Pairing of 37 active spin-½ atoms in shells of a circular trap: quasi-spin bounds

Above one frozen level, the model keeps six levels at ε = 0, 1, 2, 3, 4, 5 (in model units), with room for 2, 3, 4, 5, 6, 7 time-reversed pairs. Of the 37 spin-½ atoms, one in level 2 stays unpaired (seniority 1), and its fixed energy 1 is left out. With p_j pairs in level j, and S₊ = Σ S_j₊ creating a pair in any state,
H = 2 p₂ + 4 p₃ + 6 p₄ + 8 p₅ + 10 p₆ − G S₊S₋, G = 0.2.
Bound the lowest energy E in this sector.

Bounds are rounded outwards (lower ones down, upper ones up), and the terms that go into them to the safe side. Gaps come from the printed numbers, unless stated otherwise.

Blocking leaves Ω = 2, 2, 4, 5, 6, 7 places for 18 pairs. The levels are quasi-spins 1, 1, 2, 5/2, 3, 7/2, with S_j₊S_j₋ = p_j(Ω_j − p_j + 1). The Fermi sea p = (2, 2, 4, 5, 5, 0) gives E ≤ 90 − 0.2·(2·1 + 2·1 + 4·1 + 5·1 + 5·2) = 85.4. The total quasi-spin is ≤ 13, so its Casimir gives S₊S₋ ≤ 18·9 = 162 and E ≥ 90 − 0.2·162 = 57.6. The state φ that attains 162 fills each level to 9/13, and has energy (9/13)·168 − 32.4 ≤ 83.91.

Schur complement. The state φ draws 18 of 26 places without replacement, so its energy variance is (18·8/25)·[1336/26 − (168/26)²] ≤ 55.487. Orthogonal to φ the quasi-spin is ≤ 12, so S₊S₋ ≤ 17·8 and H ≥ 90 − 0.2·136 = 62.8. With φ's energy rounded down, the lower root of (83.907 − E)(62.8 − E) = 55.487 gives E ≥ 60.43.

Cauchy–Schwarz. Here the hole ordering S₊S₋ = S₋S₊ + 10 does better. With weights w = 0.041, 0.051, 0.136, 0.184, 0.26, 0.328 of sum 1, S₋S₊ ≤ Σ S_j₋S_j₊/w_j, so H ≥ Σ f_j(p_j) − 2 with convex f_j:
f₁ = −(0.2/0.041)(p + 1)(2 − p), increments 0, 9.76
f₂ = 2 p − (0.2/0.051)(p + 1)(2 − p), increments 2.00, 9.84
f₃ = 4 p − (0.2/0.136)(p + 1)(4 − p), increments 1.06, 4.00, 6.94, 9.88
f₄ = 6 p − (0.2/0.184)(p + 1)(5 − p), increments 2.74, 4.91, 7.09, 9.26, 11.43
f₅ = 8 p − (0.2/0.26)(p + 1)(6 − p), increments 4.92, 6.46, 8.00, 9.54, 11.08, 12.62
f₆ = 10 p − (0.2/0.328)(p + 1)(7 − p), increments 6.95, 8.17, 9.39, 10.61, 11.83, 13.05, 14.27
The 18 smallest increments end at 9.84 (next: 9.88) and give p = (2, 2, 3, 4, 4, 3), so E ≥ 0 + 4 + 6.117 + 18.565 + 24.307 + 20.243 − 2 ≥ 71.23.

Two-level pieces. Write H as a sum of five pieces, each with one step of the spectrum and a share of G, so that E is at least the sum of their minima. With q pairs above level k, a piece is tridiagonal in q, for two quasi-spins that Perron–Frobenius makes maximal.
k | piece | quasi-spins | q | lowest ≥
1 | 2 q − 0.002 S₊S₋ | 1, 12 | 16 to 18 | 31.707
2 | 2 q − 0.002 S₊S₋ | 2, 11 | 14 to 18 | 27.739
3 | 2 q − 0.044 S₊S₋ | 4, 9 | 10 to 18 | 14.993
4 | 2 q − 0.074 S₊S₋ | 13/2, 13/2 | 5 to 13 | 3.175
5 | 2 q − 0.078 S₊S₋ | 19/2, 7/2 | 0 to 7 | −5.506
Piece 1 has diagonal (31.708, 33.724, 35.748) and off-diagonal −0.002·(√272, √252). Shifted by −31.707, its pivots are 0.00100, 0.929, 4.0 > 0.
Piece 2 has diagonal (27.74, 29.748, 31.764, 33.788, 35.82) and off-diagonal −0.002·(√480, √672, √612, √360). Shifted by −27.739, its pivots are 0.00100, 0.0890, 3.99, 6.05, 8.1 > 0.
Piece 5 has diagonal (−2.808, −2.524, −1.928, −1.02, 0.2, 1.732, 3.576, 5.732) and off-diagonal −0.078·(√252, √612, √960, √1200, √1260, √1092, √672). Shifted by 5.506, its pivots are 2.70, 2.41, 2.04, 1.62, 1.19, 0.794, 0.710, 5.5 > 0.
Summing all five, E ≥ 72.10.

Barta. No off-diagonal element of H is positive, so E is at least the least local energy Hψ/ψ of any ψ > 0. With the amplitude Π x_j^p_j on each placement of the 18 pairs, Hψ/ψ = Σ 2ε_j p_j − G[18 + (Σ p_j/x_j)(Σ (Ω_j − p_j) x_j)]. For x = 1, 0.851, 0.685, 0.538, 0.383, 0.232, the five lowest of the 722 fillings p and the highest are
(2, 2, 4, 5, 5, 0): 90 − 0.2·(18 + 32.539·2.007) ≥ 73.33
(0, 0, 0, 5, 6, 7): 148 − 0.2·(18 + 55.132·6.442) ≥ 73.36
(2, 0, 3, 0, 6, 7): 130 − 0.2·(18 + 52.218·5.077) ≥ 73.37
(2, 2, 1, 0, 6, 7): 126 − 0.2·(18 + 51.649·4.745) ≥ 73.38
(2, 1, 2, 0, 6, 7): 128 − 0.2·(18 + 51.934·4.911) ≥ 73.39
(0, 0, 4, 5, 6, 3): 124 − 0.2·(18 + 43.73·4.63) ≥ 79.90
So E ≥ 73.33.

The projected BCS state (S₁₊ + 0.81 S₂₊ + 0.63 S₃₊ + 0.45 S₄₊ + 0.3 S₅₊ + 0.19 S₆₊)¹⁸|blocked⟩/18! has a squared norm of about 2.83×10⁻⁸, the t¹⁸ coefficient of (1 + t)² (1 + 0.6561 t)² (1 + 0.3969 t)⁴ (1 + 0.2025 t)⁵ (1 + 0.09 t)⁶ (1 + 0.0361 t)⁷. It has ⟨p⟩ ≈ 1.91, 1.86, 3.57, 4.02, 3.83, 2.81 and, from unrounded values, Σ 2ε_j⟨p_j⟩ ≤ 100.8521 and ⟨S₊S₋⟩ ≥ 128.5824, so E ≤ 100.8521 − 0.2·128.5824 ≤ 75.136. Barta's least and greatest local energies Hψ/ψ for a converged ψ > 0 (722 components, 30 ms) give 75.122 ≤ E ≤ 75.123, with ⟨p⟩ ≈ 1.91, 1.87, 3.57, 4.05, 3.84, 2.75. That upper bound is a gain of 10.277 on the sea, of which this projected state misses 0.13%.

The column G = 0.2 gives the gap from each lower bound above to 75.123, as a share of that gain. The other two use their own gains, and retuned, unrounded bounds.
method | G = 0.05 | G = 0.2 | G = 0.8 | time
Casimir | 2361% | 171% | 27% | <1 ms
Schur | 2627% | 143% | 9.3% | <1 ms
Cauchy–Schwarz | 217% | 38% | 27% | 0.2 s
two-level pieces | 352% | 29% | 1.9% | 90 ms
Barta | 241% | 17% | 0.85% | 80 ms